Moment bounds for a tetrahedron of two-orbital ions with six electrons

The cluster has eight orbitals and six electrons, with model parameters in eV:
- ions A, B, C and D: orbitals a and b at ε = 0, with b raised by 0.5; U = 5, J = 0.8
Each atom has Σ εᵢnᵢ + U Σ nᵢ↑nᵢ↓, plus Kanamori's (U − 5J/2)nᵢnⱼ − 2J Sᵢ·Sⱼ + J(c†ᵢ↑c†ᵢ↓cⱼ↓cⱼ↑ + h.c.) for each pair of its orbitals. The hopping −t Σσ (c†ᵢσ cⱼσ + h.c.) has t = 0.4 for A(a)–B(a), B(a)–C(a), C(a)–D(a), A(a)–D(a), A(a)–C(a) and B(a)–D(a).

E(S) is this finite model's lowest energy with total spin S, measured from 6.2 eV, the rounded minimum without hopping. Do high-degree operators on single atoms or bilinears between atoms give the better lower bound?

Bounds are rounded outwards (lower ones down, upper ones up, after a tiny safety margin that can shift even round values). Gaps and percentages come from the printed numbers.

Writing n(s) for n electrons with spin s, the interacting atoms have these lowest energies at and near their fillings:
- A, B, C and D: 0(0) at 0; 1(1/2) at 0; 2(0) at 4.557; 2(1) at 3.1; 3(1/2) at 11.5

Without hopping, a lowest state has 1(1/2) on A, 1(1/2) on B, 2(1) on C and 2(1) on D, at 3.1 + 3.1. With it, numerical eigenvectors give E(0) ≤ −0.5581, E(1) ≤ −0.5367, E(2) ≤ −0.4921 and E(3) ≤ 0.0001. For certified lower bounds we minimize ⟨H⟩ over symmetric moments that make ⟨X†Y⟩ positive semidefinite for X and Y in one list for the whole cluster, in a state annihilated by Σnᵢ − 6, by the total Sᶻ − S and S⁺, and by operators that lead to an impossible sector. The list always has 1, c, c† and the bilinears within each atom.

One route adds the bilinears between atoms, which gives the D, Q and G conditions. The other makes each interacting atom's density matrix positive, and adds the spin-½ parts of its cubic operators c†cc and quintic ones c†c†ccc, with adjoints, in which just one orbital, a hopping one, appears an odd number of times. For example, with A's orbitals numbered in order, the commutator of c₁↑ with that atom's energy is 5n₁↓c₁↑ + 2.6n₂↑c₁↑ + 3.4n₂↓c₁↑ − 0.8S⁻₂c₁↓ + 0.8c†₁↓c₂↓c₂↑. Spin dressing adds Sᶻc↑ + S⁻c↓, with an ion's spin and another atom's hopping electron.

constraints | moments for each S | seconds | E(0) ≥ | E(1) ≥ | E(2) ≥ | gap/|E(0)|
atomic density matrices | 20, 35, 35 | 0.3 | −1.601 | −1.601 | −1.601 | 187%
those + cubic | 34, 63, 63 | 0.4 | −0.811 | −0.784 | −0.608 | 45%
those + cubic + quintic | 64, 123, 123 | 0.8 | −0.714 | −0.695 | −0.5692 | 28%
DQG | 28, 53, 53 | 0.6 | −1.578 | −1.512 | −1.285 | 183%
DQG + atomic density matrices | 31, 58, 58 | 0.7 | −0.923 | −0.864 | −0.641 | 65%
both routes | 71, 138, 138 | 1.5 | −0.6034 | −0.5888 | −0.5102 | 8.1%
both + spin dressing | 90, 180, 180 | 2.5 | −0.5832 | −0.5661 | −0.4999 | 4.5%

For the singlet, which hopping takes down to −0.558 eV, DQG leaves 6.5 times the gap that the atomic route does. The trial states put the triplet 21.4 meV above the singlet, but the best bracket on E(1) is 29.4 meV wide, so the table doesn't prove that order. These are some uncertified optimal moments for S = 0, each rounded on its own, where a hop is Σσ (c†c + h.c.).

mean of | first row | with cubic | DQG | last row | trial state, symmetrized
electrons in A(a) | 1.000 | 1.012 | 0.739 | 0.565 | 0.500
electrons in A(b) | 0.500 | 0.488 | 0.761 | 0.935 | 1.000
spin squared on A | 1.375 | 1.265 | 1.326 | 1.321 | 1.322
hop A(a)–B(a) | 0.667 | 0.520 | 0.499 | 0.716 | 0.765
spin product of A and B | −0.458 | −0.422 | −0.442 | −0.440 | −0.441

Scaling every hopping changes the comparison as follows.

S | factor | E(S) ≤ | with cubic | gap | DQG | gap
0 | 0.25 | −0.0267 | −0.0748 | 180% | −0.968 | 3525%
0 | 0.5 | −0.1071 | −0.260 | 143% | −1.095 | 922%
0 | 2 | −2.5541 | −2.5745 | 0.80% | −3.143 | 23%
0 | 4 | −7.0134 | −7.0283 | 0.21% | −7.314 | 4.3%
1 | 0.25 | −0.0282 | −0.0725 | 157% | −0.959 | 3301%
1 | 0.5 | −0.1103 | −0.247 | 124% | −1.065 | 866%
1 | 2 | −2.5265 | −2.5618 | 1.4% | −3.057 | 21%
1 | 4 | −6.9924 | −7.0171 | 0.35% | −7.246 | 3.6%
2 | 0.25 | −0.0183 | −0.0578 | 216% | −0.947 | 5075%
2 | 0.5 | −0.0688 | −0.193 | 181% | −1.006 | 1362%
2 | 2 | −2.4684 | −2.4995 | 1.3% | −2.621 | 6.2%
2 | 4 | −6.94957 | −6.9676 | 0.26% | −6.95039 | 0.012%